Pairing of 27 active spin-½ atoms in shells of a 2:1 prolate trap: quasi-spin bounds

The model keeps six levels at ε = 0, 1, 2, 3, 4, 5 (in model units), with room for 1, 1, 3, 3, 6, 6 time-reversed pairs. Of the 27 spin-½ atoms, one in level 5 stays unpaired (seniority 1), and its fixed energy 4 is left out. With p_j pairs in level j, and S₊ = Σ S_j₊ creating a pair in any state,
H = 2 p₂ + 4 p₃ + 6 p₄ + 8 p₅ + 10 p₆ − G S₊S₋, G = 0.15.
Bound the lowest energy E in this sector.

Bounds are rounded outwards (lower ones down, upper ones up), and the terms that go into them to the safe side. Gaps come from the printed numbers, unless stated otherwise.

Blocking leaves Ω = 1, 1, 3, 3, 5, 6 places for 13 pairs. The levels are quasi-spins 1/2, 1/2, 3/2, 3/2, 5/2, 3, with S_j₊S_j₋ = p_j(Ω_j − p_j + 1). The Fermi sea p = (1, 1, 3, 3, 5, 0) gives E ≤ 72 − 0.15·(1·1 + 1·1 + 3·1 + 3·1 + 5·1) = 70.05. The total quasi-spin is ≤ 19/2, so its Casimir gives S₊S₋ ≤ 13·7 = 91 and E ≥ 72 − 0.15·91 = 58.35. The state φ that attains 91 fills each level to 13/19, and has energy (13/19)·132 − 13.65 ≤ 76.666.

Pair vibrations (RPA). Close the lowest five levels, with 13 pairs and energy 72. Let b = S_j₋/√Ω_j above and S_j₊/√Ω_j below. Then b†b is at most the number of excitations and [b, b†] ≤ 1, so Bogoliubov's sum of squares for true bosons, if stable, still bounds H from below. Give the bosons the coupling 0.077, and bound the other 0.073 of G by the Casimir. The modes solve
1/z + 1/(z − 2) + 3/(z − 4) + 3/(z − 6) + 5/(z − 8) + 6/(10 − z) = 1/0.077.
At z = 8.8658 the left side is at most 0.11280 + 0.14565 + 0.61655 + 1.04683 + 5.77501 + 5.29008 < 1/0.077, so this chemical potential is stable, and the roots below that are ≤ 0.0676, 2.0671, 4.2105, 6.2401 and 8.8658. Their shifts from the closed levels give the zero-point energy, so E ≥ 72 − (0.0676 − 0) − (2.0671 − 2) − (4.2105 − 4) − (6.2401 − 6) − (8.8658 − 8) − 0.073·91 ≥ 63.905.

Two-level pieces. Write H as a sum of five pieces, each with one step of the spectrum and a share of G, so that E is at least the sum of their minima. With q pairs above level k, a piece is tridiagonal in q, for two quasi-spins that Perron–Frobenius makes maximal.
k | piece | quasi-spins | q | lowest ≥
1 | 2 q − 0.0015 S₊S₋ | 1/2, 9 | 12 to 13 | 23.8724
2 | 2 q − 0.0015 S₊S₋ | 1, 17/2 | 11 to 13 | 21.8813
3 | 2 q − 0.003 S₊S₋ | 5/2, 7 | 8 to 13 | 15.8157
4 | 2 q − 0.054 S₊S₋ | 4, 11/2 | 5 to 11 | 7.1896
5 | 2 q − 0.09 S₊S₋ | 13/2, 3 | 0 to 6 | −2.4665
Piece 1 has diagonal (23.8725, 25.883) and off-diagonal −0.0015·(√78). Shifted by −23.8724, its pivots are 0.000100, 0.26 > 0.
Piece 2 has diagonal (21.8815, 23.889, 25.9025) and off-diagonal −0.0015·(12, √130). Shifted by −21.8813, its pivots are 0.000200, 0.388, 4.0 > 0.
Piece 3 has diagonal (15.817, 17.814, 19.823, 21.844, 23.877, 25.922) and off-diagonal −0.003·(√270, 20, √396, √288, √130). Shifted by −15.8157, its pivots are 0.00130, 0.129, 3.98, 6.03, 8.06, 10 > 0.
Summing all five, E ≥ 66.292.

Barta. No off-diagonal element of H is positive, so E is at least the least local energy Hψ/ψ of any ψ > 0. With the amplitude Π x_j^p_j on each placement of the 13 pairs, Hψ/ψ = Σ 2ε_j p_j − G[13 + (Σ p_j/x_j)(Σ (Ω_j − p_j) x_j)]. For x = 1, 0.82, 0.67, 0.47, 0.31, 0.13, the five lowest of the 192 fillings p and the highest are
(1, 1, 3, 3, 5, 0): 72 − 0.15·(13 + 29.2092·0.78) ≥ 66.632
(1, 1, 3, 2, 0, 6): 86 − 0.15·(13 + 57.1063·2.02) ≥ 66.746
(1, 1, 2, 3, 0, 6): 88 − 0.15·(13 + 57.7415·2.22) ≥ 66.822
(1, 1, 0, 0, 5, 6): 102 − 0.15·(13 + 64.5024·3.42) ≥ 66.960
(1, 1, 3, 1, 1, 6): 88 − 0.15·(13 + 58.2045·2.18) ≥ 67.017
(0, 0, 3, 3, 5, 2): 90 − 0.15·(13 + 42.3743·2.34) ≥ 73.176
So E ≥ 66.632.

Cauchy–Schwarz. Here the hole ordering S₊S₋ = S₋S₊ + 7 does better. With weights w = 0.0159, 0.0202, 0.0829, 0.1313, 0.3155, 0.4342 of sum 1, S₋S₊ ≤ Σ S_j₋S_j₊/w_j, so H ≥ Σ f_j(p_j) − 1.05 with convex f_j:
f₁ = −(0.15/0.0159)(p + 1)(1 − p), increments 9.434
f₂ = 2 p − (0.15/0.0202)(p + 1)(1 − p), increments 9.426
f₃ = 4 p − (0.15/0.0829)(p + 1)(3 − p), increments 2.191, 5.809, 9.428
f₄ = 6 p − (0.15/0.1313)(p + 1)(3 − p), increments 4.858, 7.142, 9.427
f₅ = 8 p − (0.15/0.3155)(p + 1)(5 − p), increments 6.574, 7.525, 8.475, 9.426, 10.377
f₆ = 10 p − (0.15/0.4342)(p + 1)(6 − p), increments 8.618, 9.309, 10.000, 10.691, 11.382, 12.073
The 13 smallest increments end at 9.428 (next: 9.434) and give p = (0, 1, 3, 3, 4, 2), so E ≥ −9.434 + 2 + 12 + 18 + 29.6228 + 15.8544 − 1.05 ≥ 66.993.

The projected BCS state (S₁₊ + 0.79 S₂₊ + 0.59 S₃₊ + 0.39 S₄₊ + 0.2 S₅₊ + 0.073 S₆₊)¹³|blocked⟩/13! has a squared norm of about 1.12×10⁻¹⁰, the t¹³ coefficient of (1 + t) (1 + 0.6241 t) (1 + 0.3481 t)³ (1 + 0.1521 t)³ (1 + 0.04 t)⁵ (1 + 0.005329 t)⁶. It has ⟨p⟩ ≈ 0.989, 0.982, 2.90, 2.78, 3.81, 1.53 and, from unrounded values, Σ 2ε_j⟨p_j⟩ ≤ 76.08124 and ⟨S₊S₋⟩ ≥ 54.24642, so E ≤ 76.08124 − 0.15·54.24642 ≤ 67.9443. Barta's least and greatest local energies Hψ/ψ for a converged ψ > 0 (192 components, 30 ms) give 67.9210 ≤ E ≤ 67.9211, with ⟨p⟩ ≈ 0.989, 0.982, 2.90, 2.79, 3.83, 1.51. That upper bound is a gain of 2.1289 on the sea, of which this projected state misses 1.1%.

The column G = 0.15 gives the gap from each lower bound above to 67.9211, as a share of that gain. The other two use their own gains, and retuned, unrounded bounds.
method | G = 0.0375 | G = 0.15 | G = 0.6 | time
Casimir | 6747% | 450% | 49% | <1 ms
bosons | 5.5% | 189% | 31% | 0.2 s
two-level pieces | 94% | 77% | 5.0% | 0.3 s
Barta | 392% | 61% | 2.4% | 50 ms
Cauchy–Schwarz | 0.56% | 44% | 31% | 0.1 s